The magnetization curve of the spin-3/2 XXZ chain with biquadratic exchange

Each site n ∈ ℤ has a spin Sₙ of length 3/2 (ħ = 1), and

H = H₀ − h Sᶻ_total, with H₀ = Σₙ [SˣₙSˣₙ₊₁ + SʸₙSʸₙ₊₁ + 3 SᶻₙSᶻₙ₊₁ + 0.2 (Sₙ·Sₙ₊₁)²].

Bound M, the ground state's Sᶻ per site, for h ≥ 0.

Bounds on energies, M and h are rounded outwards (lower ones down, upper ones up). Widths come from the printed bounds.

Let e(h) be the ground-state energy per site. At h = 6, the translates of

K = 0.3 (Sˣ₁Sˣ₂ + Sʸ₁Sʸ₂) + 0.4 (Sˣ₂Sˣ₃ + Sʸ₂Sʸ₃) + 0.3 (Sˣ₃Sˣ₄ + Sʸ₃Sʸ₄) + 0.9 Sᶻ₁Sᶻ₂ + 1.2 Sᶻ₂Sᶻ₃ + 0.9 Sᶻ₃Sᶻ₄ + 0.05 (S₁·S₂)² + 0.1 (S₂·S₃)² + 0.05 (S₃·S₄)² − 1.05 Sᶻ₁ − 1.95 Sᶻ₂ − 1.95 Sᶻ₃ − 1.05 Sᶻ₄

add up to H. The lowest sectors of K begin at −5.3624 for total Sᶻ = 0 (44 states), −5.305 for 1 (40), −5.142 for 2 (31) and −4.918 for 3 (20). So e(6) ≥ −5.363.

Below, L ≤ e comes in the same way from clusters of up to four spins, with the best added operator that cancels between translates. These are separate certificates, which are not printed, and L(6) = −5.34314 improves on the bound from K. A matrix-product state with ⟨H₀⟩ ≤ ε and magnetization m (both rounded safely) gives e ≤ U = ε − hm, rounded up. Reversing all spins shows that M ≥ 0 for h > 0. A ground state at h is a trial state at h′, so (h′ − h)M ≤ U(h) − L(h′), and the best h′ on each side gives the last column. A cluster certificate proves M = 1.5 for h > 13.801.

h | ε | m | U | L | proved M
0 | −5.34245 | 0 | −5.34245 | −5.34314 | within ±0.00012
1.5 | −5.34245 | 0 | −5.34245 | −5.34314 | 0 to 0.00016
3 | −5.34245 | 0 | −5.34245 | −5.34314 | 0 to 0.00023
4.5 | −5.34245 | 0 | −5.34245 | −5.34314 | 0 to 0.00046
6 | −5.34245 | 0 | −5.34245 | −5.34314 | 0 to 0.29
7.5 | 1.0165 | 0.8922 | −5.675 | −5.774 | 0.22 to 1.07
9 | 2.3064 | 1.0503 | −7.1463 | −7.279 | 0.91 to 1.17
10.5 | 3.1811 | 1.1402 | −8.791 | −8.896 | 1.00 to 1.26
12 | 4.2055 | 1.2311 | −10.5677 | −10.688 | 1.11 to 1.34
13.5 | 6.1613 | 1.3831 | −12.5105 | −12.563 | 1.21 to 1.49
15 | 7.7625 | 1.5 | −14.7375 | −14.7375 | 1.5

The trial energy −5.34245 exceeds L(6) by at most 0.00069, so M ≤ 0.00069/(6 − h) below 6. For 0 < h ≤ 4.5, this keeps M within 0 to 0.00046. The trial state at h = 0 has, averaged over n, ⟨SˣₙSˣₙ₊₁ + SʸₙSʸₙ₊₁⟩ = −0.161, ⟨SᶻₙSᶻₙ₊₁⟩ = −2.230 and ⟨(Sₙ·Sₙ₊₁)²⟩ = 7.545.

At h = 3, the rows 0 and 6 give (−5.34314 + 5.34245)/3 ≤ M ≤ (−5.34245 + 5.34314)/3. That interval depends on the cluster as follows.

cluster | L(0) | L(6) | M(3) | width, as a part of saturation | time
S₁S₂ | −5.521 | −5.521 | 0 to 0.060 | 4.0% | 0.1 s
S₁S₂S₃ | −5.346 | −5.3466 | 0 to 0.0014 | 0.093% | 0.2 s
up to 4 spins | −5.34314 | −5.34314 | 0 to 0.00023 | 0.015% | 0.6 s

The rounded table can't prove an exactly flat plateau, but it limits how wide one can be. A state of magnetization M has ⟨H₀⟩ ≥ L + hM for every row of the first table. To be a ground state it must lie at or below every trial energy, which is possible only between the fields listed here for chosen values of M.

M | ⟨H₀⟩ ≥ | lowest h | highest h
0 | −5.34314 | 0 | (1.0165 + 5.34314)/0.8922 ≤ 7.13
1/2 | −2.024 | (−2.024 + 5.34245)/0.5 ≥ 6.63 | (1.0165 + 2.024)/(0.8922 − 0.5) ≤ 7.76
1 | 1.726 | (1.726 + 5.34245)/1 ≥ 7.06 | (3.1811 − 1.726)/(1.1402 − 1) ≤ 10.38